O(4) quantum rotors on the two-leg ladder

Each site of the infinite two-leg ladder has a unit vector n with 4 components, whose squared angular momentum L² has levels l(l + 2). A site has 2 leg bonds and 1 rung bond.
H = ½ Σ L_i² − 3 Σ_leg n_i·n_j − 6 Σ_rung n_i·n_j.
Bound the ground-state energy per site, e.

Bounds are rounded outwards (lower ones down, upper ones up). Gaps come from the printed bounds.

Write the coupling as −6n·γn, where the matrix γ has 1/4 on leg bonds and 1/2 on rung bonds. Then −1 ≤ γ ≤ 1, and dropping L² gives e ≥ −6. Next give each bond the share |γ_ij| of its ends' kinetic energy. Its ground state is rotation invariant, and there it is |γ_ij| times the pendulum L² − 12 cos θ, with cos θ = n_i·n_j, which is tridiagonal on the zonal harmonics C_l, since cos θ C_l = ((l + 2)C_(l+1) + l C_(l−1))/(2l + 2). Its off-diagonal entries are negative, so putting any positive numbers in place of the C_l bounds it by the least ratio of a row's value to its C_l. Successive ratios C_l/C_(l−1) = 0.499, 0.33, 0.232, 0.211, 1, 1, … give at least −5.988. The shares add up to ½ per site, so e ≥ −2.994.

Completing a square gives L_i² ≥ div F_i − F_i² for any tangent field F_i. For a matrix B = b(γ), let F_i be the part of (Bn)_i tangent to the sphere, and s = n_i·(Bn)_i. Then L_i² ≥ 3(B_ii − s) + s² − (Bn)_i², and s² − 3s ≥ −9/4. What is left of H is a quadratic form in unit vectors, which its extreme eigenvalue bounds, so
e ≥ (3/2) tr b − 9/8 − ½ max(b² + 12γ),
with the trace taken per site and the maximum over −1 ≤ γ ≤ 1. Closed walks, with steps u = 1/4 and v = 1/2, give tr γ² = 2u² + v² = 3/8, tr γ⁴ = 6u⁴ + 12u²v² + v⁴ = 35/128 and tr γ⁶ = 20u⁶ + 90u⁴v² + 30u²v⁴ + v⁶ = 231/1024, while tr γ = tr γ³ = tr γ⁵ = 0.
b = 2.94 − 2.04γ has tr b = 2.94 and b² + 12γ = 8.6436 + 0.0048γ + 4.1616γ² ≤ 12.81, so e ≥ −3.120.
b = 3.43 − 2.08γ − 0.8γ² has tr b = 3.13 and b² + 12γ = 11.7649 − 2.2688γ − 1.1616γ² + 3.328γ³ + 0.64γ⁴ ≤ 12.303, so e ≥ −2.582.
b = 3.49 − 1.72γ − 0.82γ² − 0.52γ³ has tr b = 3.1825 and b² + 12γ = 12.1801 − 0.0056γ − 2.7652γ² − 0.8088γ³ + 2.4612γ⁴ + 0.8528γ⁵ + 0.2704γ⁶ ≤ 12.185, so e ≥ −2.444.
The spherical model's b = √(12.00255 − 12γ) has tr b ≥ 3.2096 by Gauss quadrature, so e ≥ −2.312.

From above, independent rotors with |ψ|² = exp(κ cos θ) have ⟨cos θ⟩ = m(κ) = I₂(κ)/I₁(κ) and energy (3/8)κm − 6m². At κ = 5.7, m = 0.7511 and e ≤ −1.779. The bound from a Jastrow state, |ψ|² = exp(−0.38 × potential energy), is only −1.118. If |ψ|² is the distribution of the directions of correlated Gaussian vectors, the bound is only −1.642.

The table collects the lower bounds, by the degree of b. Gaps to −1.779 are relative to the best trial state's |e|, 1.779.
method | e ≥ | gap | seconds
single bonds | −2.994 | 68% | –
degree 1 | −3.120 | 75% | 0.005
degree 2 | −2.582 | 45% | 0.007
degree 3 | −2.444 | 37% | 0.009
degree 5 | −2.369 | 33% | 0.03
degree 8 | −2.335 | 31% | 0.07
square root | −2.312 | 30% | 0.3
So −2.312 ≤ e ≤ −1.779. Second-order perturbation theory gives −(9 + 1/2 × 36)/12 ≈ −2.250, which isn't excluded. Spin waves give −6 + 3/2 × 3.209 ≈ −1.19, above a trial state.

With the coupling scaled, and the better lower bound's gap relative to the size of the upper bound:
factor | e ≥ (bonds) | e ≥ (square root) | e ≤ | state | gap
1/8 | −0.0909 | −0.0472 | −0.0338 | Jastrow | 40%
1/4 | −0.332 | −0.190 | −0.123 | Jastrow | 54%
1/2 | −1.072 | −0.720 | −0.449 | Gaussian | 60%
2 | −7.48 | −6.32 | −5.61 | product | 13%
4 | −17.33 | −15.50 | −14.55 | product | 6.5%
16 | −82.00 | −77.88 | −76.15 | product | 2.3%